The monomer–dimer gas on a two-dimensional net with coordination 4, 5 and 7

The infinite net has sites A, B and C in each cell (r₁,r₂). The bonds are A–A(0,1), A–B, A–B(0,−1), A–B(0,1), A–C, A–C(0,−1), B–C(1,0), C–C(0,1) and their translates, where a bare letter means cell 0. Dimers cover bonds, no two sharing a site, with activity z = 1. Bound the pressure p = lim (ln Z)/N per site.

Bounds are rounded outwards (lower ones down, upper ones up). Gaps and percentages come from the printed numbers.

By Heilmann–Lieb the matching polynomial's roots are real, with squares x ≤ 4(7 − 1) = 24. So p is the mean of g(x) = ½ ln(1 + x), whose derivatives alternate in sign. By Godsil, ⟨xᵏ⟩ counts closed walks of length 2k on the tree of self-avoiding paths.

From A, the paths of 1, 2, … steps number 7, 29, 114, 454, 1786, and the closed walks of 2, 4, … steps 7, 7² + 2×6 + 3×3 + 2×4 = 78, 7³ + 2×7×29 + 2×6² + 3×3² + 2×4² + 114 = 994, then 13508 and 190636.
From B, the paths of 1, 2, … steps number 4, 22, 94, 362, 1432, and the closed walks of 2, 4, … steps 4, 4² + 3×6 + 4 = 38, 4³ + 2×4×22 + 3×6² + 4² + 94 = 458, then 6088 and 85138.
From C, the paths of 1, 2, … steps number 5, 23, 100, 406, 1580, and the closed walks of 2, 4, … steps 5, 5² + 2×6 + 3 + 2×4 = 48, 5³ + 2×5×23 + 2×6² + 3² + 2×4² + 100 = 568, then 7424 and 102572.
With four rings of 3 bonds per cell, the mean first departs from that on the tree of all non-reversing paths at k = 3: 2044/3 − 6×4/3 = 2020/3.

For k = 0, 1, …, the moments mₖ = ⟨xᵏ⟩ begin 1, 16/3, 164/3, 2020/3, 27020/3, 378346/3, 5453096/3, 80178296/3. The means of (24 − x)xᵏ begin 56/3, 220/3, 1916/3, 21460/3, 270134/3, 3627208/3.

A Gauss, Radau or Lobatto rule replaces the spectrum by a few weighted nodes with the same moments up to order K, fixing none, one or both ends of x's range as nodes. The others are the roots of a polynomial that is orthogonal under the weight which vanishes at those ends. The rule integrates a Hermite interpolant of g, whose remainder has one sign, so rules with a node at 0 give lower bounds and the others upper bounds.
K = 1: Lobatto gives (7/9) g(0) + (2/9) g(24), so p ≥ 0.357.
   Gauss gives g(16/3), so p ≤ 0.923.
K = 2: Radau gives (59/123) g(0) + (64/123) g(41/4), so p ≥ 0.629.
   Radau gives (784/843) g(55/14) + (59/843) g(24) ≈ 0.742 + 0.113, so p ≤ 0.855.
K = 3: Lobatto gives (409/958) g(0) + 0.5507 g(479/55) + (113/5046) g(24) ≈ 0 + 0.6259 + 0.0360, so p ≥ 0.661.
   Gauss, from the roots of 59x² − 859x + 1356, gives 0.6776 g(1.801) + 0.3224 g(12.76) ≈ 0.349 + 0.423, so p ≤ 0.772.
K = 4: Radau, from the roots of 113x² − 2105x + 7310, gives 0.3093 g(0) + 0.4625 g(4.617) + 0.2282 g(14.01) ≈ 0 + 0.399 + 0.309, so p ≥ 0.708.
   Radau, from the roots of 1227x² − 16255x + 21878, gives 0.63447 g(1.5204) + 0.35885 g(11.727) + 0.006678 g(24) ≈ 0.2933 + 0.4564 + 0.0107, so p ≤ 0.761.
K = 5: Lobatto, from the roots of 43756x² − 763005x + 2376881, gives 0.2868 g(0) + 0.4538 g(4.061) + 0.2575 g(13.38) + 0.001925 g(24) ≈ 0 + 0.368 + 0.343 + 0.003, so p ≥ 0.714.
   Gauss, from the roots of 13564x³ − 308559x² + 1691099x − 1284396, gives 0.5010 g(0.9021) + 0.3247 g(7.135) + 0.17433 g(14.711) ≈ 0.1611 + 0.3403 + 0.2401, so p ≤ 0.742.
K = 6: Radau, from the roots of 214066x³ − 5765906x² + 43384456x − 78248999, gives 0.22914 g(0) + 0.39173 g(2.638) + 0.24051 g(9.146) + 0.13862 g(15.15) ≈ 0 + 0.2529 + 0.2786 + 0.1928, so p ≥ 0.724.
   Radau, from the roots of 8180122x³ − 176352642x² + 890935702x − 601064473, gives 0.4735 g(0.7952) + 0.3288 g(6.460) + 0.1971 g(14.30) + 0.0005554 g(24) ≈ 0.139 + 0.330 + 0.269 + 0.001, so p ≤ 0.739.

Gaps are relative to the last row's midpoint, p ≈ 0.730, and K = 9 is skipped.
K | p ≥ | p ≤ | gap/p
6 | 0.724 | 0.739 | 2.1%
7 | 0.7259 | 0.7337 | 1.1%
8 | 0.7286 | 0.7330 | 0.60%
10 | 0.7299 | 0.7313 | 0.19%
11 | 0.73004 | 0.73079 | 0.10%
These rules and 11 exact moments took 1 s. The Mayer series begins 8/3 − 41/3 + 1010/9 − 6755/6 ≈ −1025, with growing terms. Over a range of z, K = 8 gives:
z | p ≥ | p ≤
1/4 | 0.351011 | 0.351078
1/2 | 0.52141 | 0.52214
1 | 0.7286 | 0.7330
2 | 0.965 | 0.981
4 | 1.221 | 1.261
10 | 1.579 | 1.669

The covered share of the sites is ρ = ⟨zx/(1 + zx)⟩. Its derivatives in x alternate too, and the rules without the top node are Padé approximants. These are the first few.
ρ ≤ 16z/(3 + 16z) ≤ 0.8422
ρ ≥ 64z/(12 + 123z) ≥ 0.4740
ρ ≤ (944z + 4068z²)/(177 + 2577z + 4068z²) ≤ 0.7347
ρ ≥ (1808z + 15148z²)/(339 + 6315z + 21930z²) ≥ 0.5931
ρ ≤ (217024z + 2712448z² + 3853188z³)/(40692 + 925677z + 5073297z² + 3853188z³) ≤ 0.6857
K = 11 gives 0.6502 ≤ ρ ≤ 0.6546. The Bethe approximation, which ignores rings, gives p ≈ 0.7322, and that lies 0.19% of p above the upper bound.